Certifying the spin gap of the anion of [6]radialene in the Pariser–Parr–Pople model

The neutral parent is C₁₂H₁₂, with the SMILES C=C1C(=C)C(=C)C(=C)C(=C)C1=C. Its 12 carbons, numbered in that order, have one π orbital each, and the 12 bonds are 1–2–3–4, 5–6, 7–8, 9–10, 11–12, 2–11, 3–5, 5–7, 7–9 and 9–11. The Hamiltonian is H = −Σ tᵢⱼhᵢⱼ + U Σ nᵢ↑nᵢ↓ + Σ Vᵢⱼ(nᵢ − 1)(nⱼ − 1), where hᵢⱼ = Σσ (c†ᵢσ cⱼσ + h.c.) hops along a bond. The hopping tᵢⱼ is 2.2 eV on 2–3, 2–11, 3–5, 5–7, 7–9 and 9–11, and 2.6 eV on the other bonds, with U = 11.13 eV. The geometry is idealized as flat, with bonds of 1.4 Å, regular rings and radial bonds from the rings. The last sum has each pair of atoms once. At r Å apart, Vᵢⱼ is the Mataga–Nishimoto form U/(1 + Ur/14.4) rounded to 0.01 eV, which at the shortest distances gives 5.35 eV at 1.40 Å, 3.87 eV at 2.425 Å and 3.52 eV at 2.80 Å.

For 13 π electrons in this finite lattice model, E(S) is the lowest energy with total spin S. Which spin lies lowest, and by how much?

Bounds are rounded outwards (lower ones down, upper ones up). Gaps and percentages come from the rounded numbers.

The Hückel levels are ±5.606, ±3.923 (twice), ±1.723 (twice) and ±1.206 eV, so 13 free electrons leave an open shell, with one in the orbital at 1.206 eV. Atom by atom, the frontier orbital is (0.37, −0.17, −0.17, 0.37, −0.17, 0.37, −0.17, 0.37, −0.17, 0.37, −0.17, 0.37) at 1.206 eV. The table has the first four of the six possible spins.

S | multiplets | free electrons | E(S) ≤ (Lanczos vector)
1/2 | 339,768 | −35.00 | −12.620
3/2 | 283,140 | −32.07 | −10.702
5/2 | 94,380 | −28.63 | −8.782
7/2 | 13,728 | −22.98 | −5.312

The trial states suggest Δ = E(3/2) − E(1/2) ≈ 1.918 eV, but a positive lower bound on Δ needs a lower bound on E(3/2) above −12.620 eV. We minimize ⟨H⟩ over moments for which ⟨A†B⟩ is a positive semidefinite matrix, and verify the dual solution in interval arithmetic. The sector enters as ⟨A†Z⟩ = 0 for Z = Σnᵢ − 13 and the total Sᶻ − S and S⁺, which annihilate a multiplet's top state. Moments are averaged over the 12 permutations of the atoms that preserve H. Rung 0 draws A and B from 1, cᵢσ, nᵢ, nᵢ↑nᵢ↓, cᵢ↑cᵢ↓ and the spins Sᵢ, and each later rung adds a family, all together with adjoints, spin-rotated images and i ↔ j.

rung | added | moments | seconds | E(1/2) ≥ | E(3/2) ≥ | Δ ≥ | Δ ≤
0 | – | 118 and 118 | 0.5 | −25.022 | −22.125 | −9.505 | 14.320
1 | nᵢ↓cᵢ↑ on the 12 atoms | 166 and 166 | 0.6 | −17.079 | −15.630 | −3.010 | 6.377
2 | c†c and cc on all 66 pairs (the D, Q and G conditions) | 1570 and 1570 | 166 | −13.577 | −11.915 | 0.705 | 2.875
3 | Sᶻᵢcⱼ↑ + S⁻ᵢcⱼ↓ on the 12 bonds | 1668 and 1668 | 165 | −13.534 | −11.877 | 0.743 | 2.832
4 | nᵢcⱼ↑ on the 12 bonds | 1843 and 1843 | 176 | −13.466 | −11.800 | 0.820 | 2.764
5 | c†ⱼ↓cᵢ↑cᵢ↓ on the 12 bonds | 2083 and 2083 | 182 | −13.374 | −11.723 | 0.897 | 2.672
6 | Sᶻᵢcₖ↑ + S⁻ᵢcₖ↓ on the 18 pairs i, k two bonds apart | 2570 and 2570 | 194 | −13.291 | −11.645 | 0.975 | 2.589

Rung 2 is the first to prove Δ > 0, and the last bracket is 84% as wide as the expected gap. For the other spins, rung 2 without the condition on S⁺ gives E(S) ≥ −9.566 eV for all S ≥ 5/2. So the ground state is a doublet, and these bounds put every other spin at least 0.975 eV higher. The differences of each rung's two lower bounds, 1.449, 1.662, 1.657, 1.666, 1.651 and 1.646 eV from rung 1 on, are only estimates. At rung 5, a rotation-invariant mixture with only ⟨S²⟩ ≥ 15/4 has 883 moments and gives E(3/2) ≥ −12.970 eV, a loss of 1.247 eV. Keeping Sᶻ = 3/2 but dropping the condition on S⁺ gives −11.734 eV, a loss of 0.011 eV.

Some uncertified moments at rung 6, beside the symmetry-averaged trial states', are:

moment | S = 1/2, optimum | S = 1/2, trial | S = 3/2, optimum | S = 3/2, trial
⟨Sᶻ₁⟩ | 0.082 | 0.089 | 0.214 | 0.221
⟨Sᶻ₂⟩ | 0.002 | −0.006 | 0.036 | 0.029
⟨h₁₂⟩ | 1.394 | 1.468 | 1.146 | 1.170
⟨h₂₃⟩ | 0.733 | 0.681 | 0.827 | 0.822
electrons per orbital at −1.723 | 1.834 | 1.865 | 1.707 | 1.763
electrons per orbital at −1.206 | 1.789 | 1.854 | 1.289 | 1.215
electrons per orbital at 1.206 | 0.881 | 1.013 | 0.923 | 0.838
electrons per orbital at 1.723 | 0.296 | 0.182 | 0.619 | 0.663
electrons per orbital at 3.923 | 0.095 | 0.086 | 0.132 | 0.114